Effective mass along ∇z from the ground state's density, in a hexagonal lattice with space group P6̄2c

In the infinite continuum, H = −∇² + (∇²√ρ)/√ρ has ground state √ρ, where

ρ = 1 − 0.15 C₁ + 0.4 C₂ − 0.15 C₃
C₁ = cos x + cos y + cos(x − y)
C₂ = [sin x − sin y − sin(x − y)] sin z
C₃ = sin(2x − y) − sin(x − 2y) − sin(x + y)

The coordinates are the phases of the reciprocal basis vectors, in which ∇² = ∂x² + ∂x∂y + ∂y² + 1.5∂z². For small k along ∇z the lowest band is φ|k|². Bound φ = m/m*, which is also a mean-field condensate's superfluid fraction at this density.

Bounds are rounded outwards (lower ones down, upper ones up). Percentages come from the printed numbers.

For periodic u, the state √ρ exp(iκ(z + u)) has energy κ²J, where J = ⟨ρ|∇(z + u)|²⟩ is a mean over the cell. The best u is exact to order κ², so φ = min J/1.5. Subdividing the cell proves 0.18 ≤ ρ ≤ 2.27, so φ ≥ 0.18. By Cauchy–Schwarz, any conserved current also gives a lower bound. A uniform one gives φ ≥ 1/⟨1/ρ⟩ ≥ 0.81, and straight streamlines (Leggett) the mean of each line's harmonic mean, φ ≥ 0.87. At fixed z, ρ averages to 1, so no u(z) improves on φ ≤ 1.

Any u has a residual r = ∇·ρ∇(z + u), and correcting it would lower J by exactly ⟨r (−∇·ρ∇)⁻¹ r⟩. Replacing ρ there by its extremes puts the minimum between J − R/0.18 and J − R/2.27, where R = ⟨r (−∇²)⁻¹ r⟩. These seven waves are needed, with −∇²f = tf:

wave | t | mean square
f₁ = [sin x − sin y − sin(x − y)] cos z | 2.5 | 3/4
f₂ = [sin 2x − sin 2y − sin(2x − 2y)] cos z | 5.5 | 3/4
f₃ = sin 2z | 6 | 1/2
f₄ = [cos x + cos y + cos(x − y)] sin 2z | 7 | 3/4
f₅ = [cos(3x − 2y) − cos(3x − y) − cos(2x − 3y) + cos(2x + y) + cos(x − 3y) − cos(x + 2y)] cos z | 8.5 | 3/2
f₆ = [cos(2x − y) + cos(x − 2y) + cos(x + y)] sin 2z | 9 | 3/4
f₇ = [cos 2x + cos 2y + cos(2x − 2y)] sin 2z | 10 | 3/4

∇z·∇C₁ = 0, ∇z·∇C₂ = 1.5 f₁ and ∇z·∇C₃ = 0. So u = 0 has r = 0.6 f₁ and R = 0.6²×(3/4)/2.5 ≈ 0.1080, giving 0.600 ≤ φ ≤ 0.969, which gains nothing from below. Next vary u in f₁.

−∇·(C₁∇f₁) = −2 f₁ + (7/4) f₂
−∇·(C₂∇f₁) = (9/4) f₃ − (7/4) f₄ + (9/4) f₆ − (5/4) f₇
−∇·(C₃∇f₁) = 2 f₅

With coefficient c₁, J = 1.5 − 0.9 c₁ + 2.1 c₁². Near its minimum, u = 0.21 f₁ has J ≈ 1.4036 and
r = 0.012 f₁ + 0.055125 f₂ − 0.189 f₃ + 0.147 f₄ + 0.063 f₅ − 0.189 f₆ + 0.105 f₇.
Then R ≈ 0.01025 (its largest parts being 29% from f₆, 29% from f₃ and 23% from f₄), so 0.897 ≤ φ ≤ 0.933. The best u has the symmetry of ∇z·∇ρ, and all such waves up to a cutoff give:

symmetrized waves in u | J/1.5 ≤ | φ ≥ | φ ≤ | width/(1 − φ) | time
1 with t ≤ 2.5 | 0.936 | 0.896 | 0.933 | 51% | 0.7 ms
3 with t ≤ 6 | 0.934 | 0.908 | 0.932 | 33% | 0.4 ms
8 with t ≤ 9 | 0.9297 | 0.9216 | 0.9291 | 10% | 0.4 ms
18 with t ≤ 17.5 | 0.9283 | 0.9264 | 0.9281 | 2.4% | 0.6 ms
41 with t ≤ 27 | 0.92790 | 0.92753 | 0.92787 | 0.47% | 0.7 ms
91 with t ≤ 45 | 0.927817 | 0.927753 | 0.927812 | 0.082% | 1 ms
204 with t ≤ 77.5 | 0.9278018 | 0.9277949 | 0.9278013 | 0.0089% | 3 ms
456 with t ≤ 130.5 | 0.92779999 | 0.92779962 | 0.92779996 | 0.00047% | 8 ms

So 1.07781854 ≤ m*/m ≤ 1.07781894. Second order in ρ − 1 gives 1 − 0.1080/1.5, which is provably too high, by about 0.28% of 1 − φ. Along ∇x, φ lies in [0.9396, 0.9397], so that direction is lighter.

Changing the modulation gives:

ρ | second order | certified φ
1 − 0.075 C₁ + 0.2 C₂ − 0.075 C₃ | 0.9820 | [0.9825, 0.9826]
1 + 0.075 C₁ − 0.2 C₂ + 0.075 C₃ | 0.9820 | [0.9800, 0.9801]
1 − 0.15 C₁ − 0.15 C₃ | 1 | 1
1 − 0.15 C₁ + 0.4 C₂ | 0.9280 | [0.9285, 0.9286]